Ground-state phase diagram of the Ising model on the checkerboard lattice

The infinite checkerboard lattice consists of the integer points (x, y) with x + y odd, with metric R² = x² + y². Only symmetries that also keep the grid of points with x and y both even count. Each site has a spin σ = ±1, and H = Σ J σᵢσⱼ + Σ Y σᵢσⱼσₖσₗ, counting each pair once, with couplings labelled by symmetry class. Y acts on every image of the square (0,−1), (−1,0), (1,0), (0,1) (1/2 per site).

class | R² | example | pairs per site
1 | 2 | (1,0) to (0,1) | 2
2 | 4 | (−1,0) to (1,0) | 1
2′ | 4 | (0,1) to (2,1) | 1

Bound the ground-state energy per site, E₀, for all real J₁, J₂, J₂′ and Y.

With spatial averages C = ⟨σᵢσⱼ⟩ and U = ⟨σᵢσⱼσₖσₗ⟩, the energy per site is E = 2J₁C₁ + J₂C₂ + J₂′C₂′ + (1/2)YU. An inequality that holds in every state of a small cluster can be averaged over all the cluster's symmetry images. That makes it a linear constraint on these moments in any configuration, periodic or not. Below, a, b, c, … are the values on a cluster's sites, in order, and brackets give the classes of their pairs.

On the right triangle a (1,0), b (0,1), c (2,1) [ab, ac in class 1; bc in 2′], ⟨(b+c−a)²⟩ = 3 − 4C₁ + 2C₂′ ≥ 1, as the sum is odd, so L₁ = 1 − 2C₁ + C₂′ ≥ 0.
On the sites of L₁, (a+b+c)² ≥ 1 gives L₂ = 1 + 2C₁ + C₂′ ≥ 0.
On the square a (0,−1), b (−1,0), c (1,0), d (0,1), add these lines, whose means follow the arrows:
  −(ad + bc) → −2C₂
  abcd → U
Over 2⁴ states the least sum is −1, so L₃ = 1 − 2C₂ + U ≥ 0.
On the square a (0,−1), b (−1,0), c (1,0), d (0,1) [ab, ac, bd, cd in 1; ad, bc in 2; abcd in U], ⟨(1−a)(1+b)(1+c)(1−d) + (1+a)(1−b)(1−c)(1+d)⟩ = 2 − 8C₁ + 4C₂ + 2U, so L₄ = 1 − 4C₁ + 2C₂ + U ≥ 0.
On the sites of L₄, ⟨(1−a)(1−b)(1−c)(1−d) + (1+a)(1+b)(1+c)(1+d)⟩ = 2 + 8C₁ + 4C₂ + 2U, so L₅ = 1 + 4C₁ + 2C₂ + U ≥ 0.

These, with the obvious 1 − C₂′ ≥ 0 and 1 − U ≥ 0, enclose a polytope with 7 vertices. As E is linear, its least value at a vertex bounds E₀ from below.

vertex | k with Lₖ = 0 | C₁ | C₂ | C₂′ | U | E
I | 1, 3, 4 | 1 | 1 | 1 | 1 | (4J₁ + 2J₂ + 2J₂′ + Y)/2
II | 2, 3, 5 | −1 | 1 | 1 | 1 | (2J₂ + 2J₂′ + Y − 4J₁)/2
III | 3, 4, 5 | 0 | 0 | 1 | −1 | (2J₂′ − Y)/2
IV | 1, 2, 4, 5 | 0 | −1 | −1 | 1 | (Y − 2J₂ − 2J₂′)/2
V | 1, 2, 3 | 0 | 1 | −1 | 1 | (2J₂ − 2J₂′ + Y)/2
VI | 1, 2, 3, 4, 5 | 0 | 0 | −1 | −1 | (−2J₂′ − Y)/2
VII | 4, 5 | 0 | −1 | 1 | 1 | (2J₂′ + Y − 2J₂)/2

Periodic structures realize these:
I: σ = +1 everywhere.
II: σ = −1 only where x ≡ 1 mod 2 (2-site cell).
III: σ = +1 only where y ≡ 1 mod 4 (4-site cell).
IV: σ = −1 only where x + y ≡ 1 mod 4 (4-site √2×√2 cell).
V: σ = −1 only at (1,0), (3,0), (0,1), (0,3), with periods (4,0), (0,4) (8-site 2×2 cell).
VI: σ = −1 only at (1,0), (0,1), (3,2), (0,3), with periods (4,0), (0,4) (8-site 2×2 cell).
VII: σ = −1 only at (1,0), (0,1), (2,1), (1,2), with periods (4,0), (0,4) (8-site 2×2 cell).

As all 7 are realized, the bound is always exact. A realized vertex is a ground state wherever no adjacent vertex (in brackets) is lower, for example:
V: J₁ + J₂′ ≥ 0 (I), J₂′ ≥ J₁ (II), J₂ ≤ 0 (IV), J₂ + Y ≤ 0 (VI).
VI: 2J₁ + J₂ + 2J₂′ + Y ≥ 0 (I), J₂ + 2J₂′ + Y ≥ 2J₁ (II), J₂′ ≥ 0 (III), Y ≥ J₂ (IV), J₂ + Y ≥ 0 (V).
VII: J₁ + J₂ ≥ 0 (I), J₂ ≥ J₁ (II), J₂ ≥ Y (III), J₂′ ≤ 0 (IV).

The last table starts from the box in which each moment has its own range, and admits the Lₖ by cluster size. It counts the region's vertices and those that a structure realizes. The searches whose results were kept took 0.4 s.

inequalities | vertices | realized | relative volume
none | 16 | 2 | 8.00
up to 3 sites | 12 | 4 | 4.00
up to 4 sites | 7 | 7 | 1.00